Weighted clusters for the spin-1/2 Heisenberg model on a four-coordinated tetragonal net, J = (1, 0.6)

Spins 1/2 sit on an infinite four-coordinated tetragonal net. Its 3D cell has eight sites (A1 to A8), and A8(0,−1,0) is A8 shifted by (0,−1,0) cells. Each cell's 16 bonds form two symmetry classes:
class 1, J₁ = 1: A1–A2, A1–A8(0,−1,0), A2–A6(−1,−1,−1), A3–A4(0,0,1), A3–A7, A4–A5, A5–A7(1,0,0), A6–A8 (making chains)
class 2, J₂ = 0.6: A1–A3, A1–A5, A2–A4, A2–A7(0,−1,−1), A3–A6, A4–A8(0,−1,−1), A5–A6, A7–A8 (making squares)
H = Σ J Sᵢ·Sⱼ counts each bond once, with ħ = 1. Bound the ground-state energy per site, e.

Bounds are rounded outwards (lower ones down, upper ones up), and a tiny safety margin can shift even round values. Unless stated otherwise, gaps and percentages come from the printed numbers.

Let c₁, c₂ be the means of ⟨S·S⟩ over each class. Then e = c₁ + 0.6 c₂. Adding angular momenta shows 2c₁ + c₂ ≥ −5/4 on a three-arm star (A1, A2, A3, A8(0,−1,0)) and 2c₁ + 2c₂ ≥ −3/2 on a four-arm star (A1, A2, A3, A5, A8(0,−1,0)). Multiplying by 0.4 and 0.1 and summing gives e ≥ −0.6500.

Any state bounds e from above. These repeat a unit along the given cell vectors, perhaps with commuting or disjoint gates on top, so that interval arithmetic can evaluate them on the infinite lattice.
optimized unit | repeated by | e ≤
eight unentangled spins | (1,0,0) (0,1,0) (0,0,1) | −0.4 + 10⁻⁶
eight spins with 16 commuting gates exp(−iθSᶻSᶻ), one a bond, in local axes | (1,0,0) (0,1,0) (0,0,1) | −0.5224
one 16-site cluster | (1,1,2) (1,0,0) (0,1,0) | −0.5016
one 16-site cluster joined by four 4-site gates | (1,1,0) (1,0,1) (0,1,1) | −0.5317

For Anderson's cluster bound, spread one cell's total couplings, 8 for c₁ and 4.8 for c₂, over the matching terms in a cluster, to make an operator W. Averaged over its symmetry copies, ⟨W⟩ = 8e in the ground state, so e ≥ λ/8 for its lowest eigenvalue λ. The weights can be tuned, and other terms added with weights that cancel over equivalent places, since neither changes that average. These are six of 50 clusters tried with tuned weights, each the best trade-off of bound and simplicity in its size range, except IV, picked as a weaker contrast:
I, A1 with its four neighbours and one further site: A1, A3, A5, A6, A2, A8(0,−1,0)
II, a class-2 bond with its six neighbours: A1, A3, A5, A6, A4(0,0,1), A8(0,−1,0), A2, A7
III, a square with seven of its eight neighbours: A1, A2, A4, A5, A3, A6, A8(0,−1,−1), A7(0,−1,−1), A7(1,0,0), A3(0,0,−1), A8(0,−1,0)
IV, a square with four of its eight neighbours and four further sites: A1, A2, A4, A5, A3, A6, A7(0,−1,−1), A8(0,−1,−1), A7, A8, A3(0,−1,−1), A6(0,−1,−1)
V, a square with its eight neighbours and one further site: A1, A2, A4, A5, A3, A6, A8(0,−1,−1), A7(0,−1,−1), A7(1,0,0), A3(0,0,−1), A8(0,−1,0), A6(−1,−1,−1), A1(0,0,−1)
VI, a square with its eight neighbours and four further sites: A1, A2, A4, A5, A3, A6, A7(0,−1,−1), A8(0,−1,−1), A3(0,0,−1), A7(1,0,0), A8(0,−1,0), A6(−1,−1,−1), A1(0,0,−1), A4(0,0,1), A2(1,1,1), A5(−1,−1,−1)

The table has certified lower bounds on e, with the number of free weights in brackets. The gap is from a row's best bound to the best trial state's energy, relative to that energy's magnitude, 0.5317.
cluster | sites | bonds by class | equal weights | tuned weights | added pair terms | added four-site terms | gap | seconds
I | 6 | 2+4 | −0.6841 | −0.6154 (1) | −0.6109 (2) | none free | 15% | <0.1
II | 8 | 4+5 | −0.6775 | −0.6108 (4) | −0.6108 (7) | −0.6108 (27) | 15% | 0.2
III | 11 | 5+8 | −0.6738 | −0.5983 (11) | −0.5855 (40) | not run | 10% | 4
IV | 12 | 6+10 | −0.7883 | −0.7777 (4) | −0.7777 (7) | −0.7777 (56) | 46% | 0.8
V | 13 | 7+9 | −0.6663 | −0.5899 (14) | −0.5805 (57) | not run | 9.2% | 13
VI | 16 | 10+12 | −0.6813 | −0.5875 (5) | −0.5787 (13) | not run | 8.8% | 21
On VI, tuned weights close 63% of the gap from −0.6813 and added pair terms 5.9%. The 11 sites of III beat the 12 of IV by 0.1922.

Number the sites of V from 1 to 13. Each row's terms share its weight evenly.
for | terms | equal weight | mean in a ground state of that W | tuned weight
c₁ | 1–2 | 8/7 | −0.248 | 1.74
c₁ | 1–11 | 8/7 | −0.636 | 0.85
c₁ | 2–12 | 8/7 | −0.612 | 0.96
c₁ | 3–4 | 8/7 | −0.251 | 2.14
c₁ | 3–10 | 8/7 | −0.603 | 1.18
c₁ | 4–9 | 8/7 | −0.634 | 1.05
c₁ | 7–13 | 8/7 | −0.631 | 0.08
c₂ | 1–4 | 8/15 | −0.134 | 1.23
c₂ | 1–5 | 8/15 | −0.174 | 0.41
c₂ | 2–3 | 8/15 | −0.134 | 1.38
c₂ | 2–8 | 8/15 | −0.232 | 0.51
c₂ | 3–7 | 8/15 | −0.215 | 0.67
c₂ | 4–6 | 8/15 | −0.173 | 0.57
c₂ | 5–6 | 8/15 | −0.681 | −0.05
c₂ | 7–8 | 8/15 | −0.245 | 0.01
c₂ | 10–13 | 8/15 | −0.259 | 0.07
Equal weights let c₁ be −0.636 on 1–11 but −0.248 on the equivalent 1–2. Tuning gives these two terms the weights 0.85 and 1.7, and both means become −0.422 in a mixture of the tuned W's lowest states. For total Sᶻ = 1/2, 3/2, 5/2, 7/2, 9/2, W's lowest levels are −4.7186, −4.6591, −4.5042, −4.1698, −3.5720, and no other sector goes below the least of them. With these rounded weights, interval Cholesky factorization proves W ≥ −4.7187, so e ≥ −0.5899.

That optimum still tells apart operators that the lattice makes equivalent. Added terms equalize the sets (a), (b) and (c) in turn, each the best of up to four tried, using 22 of the 43 further free weights.
set | added terms | mean just before its turn | weight
(a) | S·S on 1–3 | 0.193 | −0.334
(a) | S·S on 2–4 | 0.194 | −0.16
(a) | S·S on 3–13 | 0.175 | −0.906
(a) | S·S on 5–11 | 0.239 | 0.124
(a) | S·S on 6–9 | 0.236 | 0.386
(a) | S·S on 7–10 | 0.237 | 0.694
(a) | S·S on 8–12 | 0.238 | 0.196
(b) | S·S on 1–7 | −0.177 | −0.037
(b) | S·S on 2–6 | −0.175 | −0.062
(b) | S·S on 2–13 | −0.180 | −0.08
(b) | S·S on 3–5 | −0.181 | 0.104
(b) | S·S on 4–8 | −0.169 | 0.246
(b) | S·S on 5–9 | −0.245 | −0.055
(b) | S·S on 6–11 | −0.237 | −0.086
(b) | S·S on 7–12 | −0.219 | −0.07
(b) | S·S on 8–10 | −0.207 | 0.04
(c) | S·S on 1–8 | 0.199 | 0.034
(c) | S·S on 1–9 | 0.203 | 0.371
(c) | S·S on 2–5 | 0.204 | 0.096
(c) | S·S on 2–10 | 0.201 | 0.353
(c) | S·S on 3–6 | 0.193 | −0.28
(c) | S·S on 3–12 | 0.197 | −0.558
(c) | S·S on 4–7 | 0.198 | −0.081
(c) | S·S on 4–11 | 0.198 | −0.047
(c) | S·S on 8–13 | 0.225 | 0.112
The 16 earlier weights are now 0.829, 0.452, 0.446, 3.09, 1.759, 1.388, 0.036, 1.125, 0.279, 1.243, 0.313, 1.017, 0.87, −0.051, 0.012, −0.008. With this rounding, W ≥ −4.6491, so e ≥ −0.5812, a gain of 0.0087. With unrounded weights, the three steps bring 83%, 8% and 9% of the gain. The table's −0.5805 comes from a separate certificate, with all 57 free weights tuned to seven decimals.

The best lower bound is the table's entry for VI with added pair terms, whose certificate isn't printed. So −0.5787 ≤ e ≤ −0.5317, which is 0.1317 to 0.1787 below the unentangled state's −0.4. Quantum Monte Carlo on 1728 sites at temperature 1/40 gives an uncertified −0.5406 ± 0.0001, 81% of the way from the lower bound to the upper.
uncertified mean | optimum of cluster VI | best trial state | difference × coefficient in e
c₁ | −0.4210 | −0.3813 | 0.0397
c₂ | −0.2627 | −0.2508 | 0.0071
The last column adds up to 0.0468, which differs from cluster VI's gap of 0.0470 owing to rounding.

Retuning cluster V, without added terms, at other values of J₂ gives these bounds, beside its uncertified means:
J₂ | e ≥ | c₁ | c₂
0 | −0.5001 | −0.50 | −0.0003
0.2 | −0.5097 | −0.49 | −0.10
0.4 | −0.5407 | −0.46 | −0.21
0.8 | −0.6505 | −0.39 | −0.32
1 | −0.7187 | −0.36 | −0.36
1.4 | −0.8701 | −0.31 | −0.40
Used as a trial state at another J₂, the original ground state has energy e + (c₂)(J₂ − 0.6), which can't be below that row's bound. Since e ≤ −0.5317, J₂ = 1.4 gives c₂ ≥ (−0.8701 + 0.5317)/0.8 ≥ −0.423 and J₂ = 0.2 gives c₂ ≤ (−0.5097 + 0.5317)/(−0.4) ≤ −0.055.